Extended Bose–Hubbard model on the stacked kagome lattice at fixed chemical potential: moment bootstrap

Each site of the infinite stacked kagome lattice (kagome layers directly above one another) holds any number of bosons, n = b†b. A site has 4 in-plane bonds and 2 interlayer bonds.
H = −Σ_in-plane (b_i†b_j + h.c.) − ½ Σ_interlayer (b_i†b_j + h.c.) + Σ_in-plane n_i n_j + ½ Σ_interlayer n_i n_j + 6 Σ n_i(n_i − 1) − 20 Σ n_i.
Bound e, the lowest energy per site over all particle numbers.

Bounds and proved ranges are rounded outwards (lower ends down, upper ends up). Gaps come from the rounded bounds.

For a first lower bound, dropping (b_i − b_j)†(b_i − b_j) ≥ 0 and n_i n_j ≥ 0 from every bond leaves 6n(n − 1) − 25n on each site. For n = 0, 1, 2, … this convex function starts 0, −25, −38, −39, −28, −5, so e ≥ −39.

Trial states give the upper bounds −23.17 from a mean-field product with ⟨n⟩ = 1.71 and |⟨b⟩| = 1.15; −23.30 from a product of clusters of 3 sites.

The bootstrap works with the moments of a large periodic lattice's ground state, which stays a ground state when averaged over the space group, complex conjugation and the global phase. Let 1 be a neighbour of site 0 across an in-plane bond and 2 be a neighbour across an interlayer bond, and average over the choices. Then
e = −20⟨n⟩ + 6⟨b†²b²⟩ − 4⟨b₀†b₁⟩ − ⟨b₀†b₂⟩ + 2⟨n₀n₁⟩ + ½⟨n₀n₂⟩.
Minimizing this under constraints that the ground state obeys gives a lower bound. For any operators O, the matrix ⟨O†O′⟩ is positive (positivity), and ⟨[H, O]⟩ = 0 (stationarity). As no O can lower the energy, the matrix G(O, O′) = ½⟨O†[H, O′] + O′†[H, O]⟩ is positive too (stability). For example,
G(b, b) = 20⟨n⟩ − 12⟨b†²b²⟩ + 4⟨b₀†b₁⟩ + ⟨b₀†b₂⟩ − 4⟨n₀n₁⟩ − ⟨n₀n₂⟩
G(b†, b†) = −20 + 9⟨n⟩ + 12⟨b†²b²⟩ − 4⟨b₀†b₁⟩ − ⟨b₀†b₂⟩ + 4⟨n₀n₁⟩ + ⟨n₀n₂⟩
G(n, n) = 4⟨b₀†b₁⟩ + ⟨b₀†b₂⟩
G(b², b²) = 28⟨b†²b²⟩ − 24⟨b†³b³⟩ + 8⟨b₀†²b₀b₁⟩ + 2⟨b₀†²b₀b₂⟩ − 8⟨b₀†²b₁†b₀²b₁⟩ − 2⟨b₀†²b₂†b₀²b₂⟩
G(b†b², b†b²) = 8⟨b†²b²⟩ − 16⟨b†³b³⟩ − 12⟨b†⁴b⁴⟩ + 8⟨b₀†²b₀b₁⟩ + 2⟨b₀†²b₀b₂⟩ − 4⟨b₀†²b₁†b₀²b₁⟩ − ⟨b₀†²b₂†b₀²b₂⟩ + 4⟨b₀†³b₀²b₁⟩ + ⟨b₀†³b₀²b₂⟩ − 4⟨b₀†³b₁†b₀³b₁⟩ − ⟨b₀†³b₂†b₀³b₂⟩
G(b†², b†²) = −56 + 52⟨n⟩ + 116⟨b†²b²⟩ + 24⟨b†³b³⟩ − 16⟨b₀†b₁⟩ − 4⟨b₀†b₂⟩ + 32⟨n₀n₁⟩ + 8⟨n₀n₂⟩ − 8⟨b₀†²b₀b₁⟩ − 2⟨b₀†²b₀b₂⟩ + 8⟨b₀†²b₁†b₀²b₁⟩ + 2⟨b₀†²b₂†b₀²b₂⟩
G(b, b†b²) = 8⟨b†²b²⟩ − 12⟨b†³b³⟩ + 4⟨b₀†²b₀b₁⟩ + ⟨b₀†²b₀b₂⟩ − 4⟨b₀†²b₁†b₀²b₁⟩ − ⟨b₀†²b₂†b₀²b₂⟩

The first rung is positivity for the operators 1, b₀², b₀³, and b, b† and n on site 0 and its 6 neighbours. Later rungs add stationarity and stability, which grow with the moments in use, and these groups of operators with their adjoints (not counting any that the first rung has):
hops (12 operators): b_i†b_j, n_j on bonds at site 0
far (36 operators): b within two steps
cubics (62 operators): b_i, n_i b_i, n_i b_j, b_i†b_j² on the hops' bonds
pairs (25 operators): b_i², b_i b_j there
quartics (37 operators): b_i†²b_i², b_i†²b_i b_j, n_i n_j there
integers: ⟨O†(n₀ − m)(n₀ − m − 1)O′⟩ is positive, for m = 0…3 and O of degree 2 or less
Each dual certificate is checked in interval arithmetic. Its residual is controlled by a priori bounds ⟨b†ᵏbᵏ⟩ ≤ 3.1, 6.5, 11, 14, … for k = 1, 2, …, which follow from G(bᵏ, bᵏ) ≥ 0.

Each row keeps the earlier constraints. Where there was a choice, the first column shows the gap that each candidate would leave, and the best was taken. Gaps to −23.30 are relative to the size of the best trial state's hopping energy, which is 6.72.
gap if added | added | moments | largest matrix | e ≥ | gap | seconds (other candidates excluded)
– | first rung | 15 | 8 | −28.27 | 74% | 0.02
– | stationarity and stability | 52 | 8 | −28.27 | 74% | 0.03
hops 17%, far 74%, cubics 28%, pairs 74%, quartics 70%, integers 70% | hops | 219 | 20 | −24.46 | 17% | 0.2
far 17%, cubics 13%, pairs 14%, quartics 10%, integers 17% | quartics | 490 | 57 | −24.00 | 10% | 0.7
far 10%, cubics 9.5%, pairs 10%, integers 10% | cubics | 1517 | 57 | −23.94 | 9.5% | 7
far 7.6%, pairs 9.5%, integers 9.4% | far | 2507 | 57 | −23.81 | 7.6% | 25
pairs 7.6%, integers 7.4% | integers | 2507 | 57 | −23.80 | 7.4% | 25
– | pairs | 2509 | 57 | −23.80 | 7.4% | 26
The last rung has 120 stationarity equations. Its gap is 14% without stability, 11% without hops, 10% without cubics, 9.4% without far, 9.2% without quartics, 7.6% without stationarity, 7.6% without integers and still 7.4% without pairs.

Some optimal moments of the first and last rungs follow. They are uncertified, and quantities at an optimum use their unrounded values. Extremizing a moment on the last rung, with the energy held below the best trial state's, proves a range for it. A dash marks a first-rung moment that isn't in e, or a range that wasn't calculated.
moment | first rung | last rung | proved range
⟨n⟩ | 1.82 | 1.73 | 1.60 to 1.83
⟨b†²b²⟩ | 1.50 | 1.72 | 1.40 to 2.00
⟨b₀†b₁⟩ | 1.82 | 1.38 | 1.13 to 1.49
⟨b₀†b₂⟩ | 1.824 | 1.329 | –
⟨n₀n₁⟩ | 3.325 | 2.889 | –
⟨b†³b³⟩ | – | 0.766 | –
At the last optimum, G(b, b†b²)² ≤ G(b, b) G(b†b², b†b²) reads 0.0153² ≤ 6.22 × 3.28. The density is strictly between 1 and 2, which excludes a Mott insulator of integer filling. In all, −23.80 ≤ e ≤ −23.30. Fitted to the last rung's moments, the operator A ≈ b₀ + 1.36n₀b₀ − 0.68 Σ_in-plane b_j − 0.24 Σ_interlayer b_j + 0.12n₀ Σ_in-plane b_j + 0.0013n₀ Σ_interlayer b_j − 0.044 Σ_in-plane n_j b_j − 0.075 Σ_interlayer n_j b_j has ⟨A†A⟩ = 0.00065 before rounding, against 1.7 for its first term alone, so its square is a nearly tight constraint.

With stationarity, stability, hops, quartics and cubics added, at other chemical potentials:
coefficient of Σ n | e ≥ | trial state's e | ⟨n⟩
−14 | −14.67 | −14.10 | 1.20 to 1.50
−17 | −19.03 | −18.42 | 1.38 to 1.68
−23 | −29.39 | −28.72 | 1.75 to 2.03
−26 | −35.38 | −34.69 | 1.93 to 2.21